Young-diagram inequalities for an SU(4) strip with three sites, one heptagon and one octagon per cell

For each n ∈ ℤ, the sites aₙ, bₙ and cₙ have four states (colours), P swaps two sites, and

H = Σₙ [P(aₙ, bₙ) + P(aₙ, bₙ₊₁) + P(bₙ, cₙ) + P(cₙ, aₙ₊₂)].

Bound the ground-state energy per cell, e, in exact rationals.

Bounds are rounded outwards (lower ones down, upper ones up), but values after ≈ are rounded to the nearest. The gap and percentages come from the printed bounds.

Averaged over n, let x = ⟨P(aₙ, bₙ)⟩, y = ⟨P(aₙ, bₙ₊₁)⟩ and z = ⟨P(bₙ, cₙ) + P(cₙ, aₙ₊₂)⟩/2, so that e = x + y + 2z. A block here is two groups of sites, with one coupling inside each and one between them. The sum P(A) of all swaps in a group equals Σ(column − row) over the boxes of its Young diagram, which has at most four rows and is written by row lengths. The swaps across are P(A; B) = P(A ∪ B) − P(A) − P(B), and α⊗β → γ gives the diagrams of A, B and A ∪ B. A block's lowest level, averaged over its images under the lattice's symmetries, is a linear inequality on the means, and a linear program combines these.

Single bonds give x ≥ −1, y ≥ −1 and z ≥ −1, so e ≥ −1 − 1 − 2 = −4. Such blocks of three, four, five or six gain nothing in x, y and z alone.

Bring in the uncoupled p = ⟨P(aₙ, aₙ₊₁) + P(bₙ, bₙ₊₁)⟩/2, which must cancel in the end:
- P(a₁, b₁, a₂, c₂, b₃; b₂) is least for [221]⊗[1] → [2211], at −5 + 2 = −3, tied with [311]⊗[1] → [3111], so x + y + z + 2p ≥ −3.
- 2P(b₁, b₂; a₁) − P(b₁, b₂) is least for [11]⊗[1] → [111], at 2(−3 + 1) − (−1) = −3, tied with [2]⊗[1] → [21], so 2x + 2y − p ≥ −3.
Then e = (1/5)(x + y + z + 2p) + (2/5)(2x + 2y − p) + (9/5)z ≥ −3/5 − 6/5 − 9/5 = −18/5 = −3.6. An optimal point is x = −3/5, y = −1, z = −1, p = −1/5.

Bring in the uncoupled q = ⟨P(aₙ, cₙ) + P(cₙ, bₙ₊₂)⟩/2 and r = ⟨P(aₙ, cₙ₊₁) + P(cₙ, bₙ₊₃)⟩/2, which must cancel in the end:
- 3P(a₁, a₂, c₂; b₂) − P(a₁, a₂, c₂) is least for [111]⊗[1] → [1111], at 3(−6 + 3) − (−3) = −6, tied with [21]⊗[1] → [211] and [3]⊗[1] → [31], so 3x + 3y + 3z − p − q − r ≥ −6.
- 2P(a₁, c₁; b₁) − P(a₁, c₁) is least for [11]⊗[1] → [111], at 2(−3 + 1) − (−1) = −3, tied with [2]⊗[1] → [21], so 2x + 2z − q ≥ −3.
- P(c₁, a₂, c₃, b₄; a₃, b₃) is least for [211]⊗[2] → [2211], at −5 + 2 − 1 = −4, tied with [22]⊗[11] → [2211], [22]⊗[2] → [222] and [31]⊗[11] → [3111], so y + z + p + q ≥ −2.
- 2P(a₁, b₂; c₂) − P(a₁, b₂) is least for [11]⊗[1] → [111], at 2(−3 + 1) − (−1) = −3, tied with [2]⊗[1] → [21], so −y + 2z + 2r ≥ −3.
- P(a₁, b₁, a₃, b₃; c₁) is least for [211]⊗[1] → [2111], at −5 + 2 = −3, so z + q ≥ −3/2.
Then e = (2/7)(3x + 3y + 3z − p − q − r) + (1/14)(2x + 2z − q) + (2/7)(y + z + p + q) + (1/7)(−y + 2z + 2r) + (5/14)z + (1/14)(z + q) ≥ −12/7 − 3/14 − 4/7 − 3/7 − 5/14 − 3/28 = −95/28 ≈ −3.3929. An optimal point is x = −3/4, y = −9/14, z = −1, p = 1/7, q = −1/2, r = −23/28.

All two-group blocks of up to six among nine consecutive sites (ordered a₁, b₁, c₁, a₂, …), with 17 unknowns, give e ≥ −104/31 ≈ −3.3548 from 9 inequalities, a separate certificate that is not printed. The uncoupled p, q and r were picked with hindsight, by trying subsets of the means in this program's certificate.

From above, take products of antisymmetrized blocks. A swap is −1 inside one, and between blocks its mean is the chance of equal colours. Periods of 1, 2, 3 and 4 cells were searched.
- Single sites, repeated every cell: give colour 1 to a₁, colour 2 to b₁ and colour 3 to c₁. Then x = 0, y = 0 and z = 0, so e ≤ 0.
- Pairs, repeated every three cells: antisymmetrize a₁b₁ in colours {1, 2}, c₁a₃ in colours {3, 4}, a₂b₃ in colours {1, 2} and b₂c₂ in colours {3, 4}; give colour 3 to c₃. Then x = (−1 + 2×0)/3 = −1/3, y = (2×0 − 1)/3 = −1/3 and z = (4×0 − 2×1)/6 = −1/3, so e ≤ −4/3 ≈ −1.3333.
- Up to four sites, repeated every four cells: antisymmetrize a₁b₁c₁b₂ in a singlet, a₂a₃b₃c₃ in a singlet and c₂a₄b₄c₄ in a singlet. Then x = (−3×1 + 1/4)/4 = −11/16, y = (−2×1 + 2×1/4)/4 = −3/8 and z = (−4×1 + 4×1/4)/8 = −3/8, so e ≤ −29/16 = −1.8125.

Numerically, weighted clusters of 8 sites certify e ≥ −3.305 (0.7 s for the best cluster tried), and a matrix-product state of bond dimension 32 certifies e ≤ −2.296 (16 s). The gap between the rational bounds −104/31 (from all two-group blocks) and −29/16 is 1.54, about 47% of the best upper bound's depth below the infinite-temperature energy of 1.

The matrix-product state has x = −0.685, y = −0.361, z = −0.625, p = 0.067, q = −0.081 and r = 0.170 (uncertified).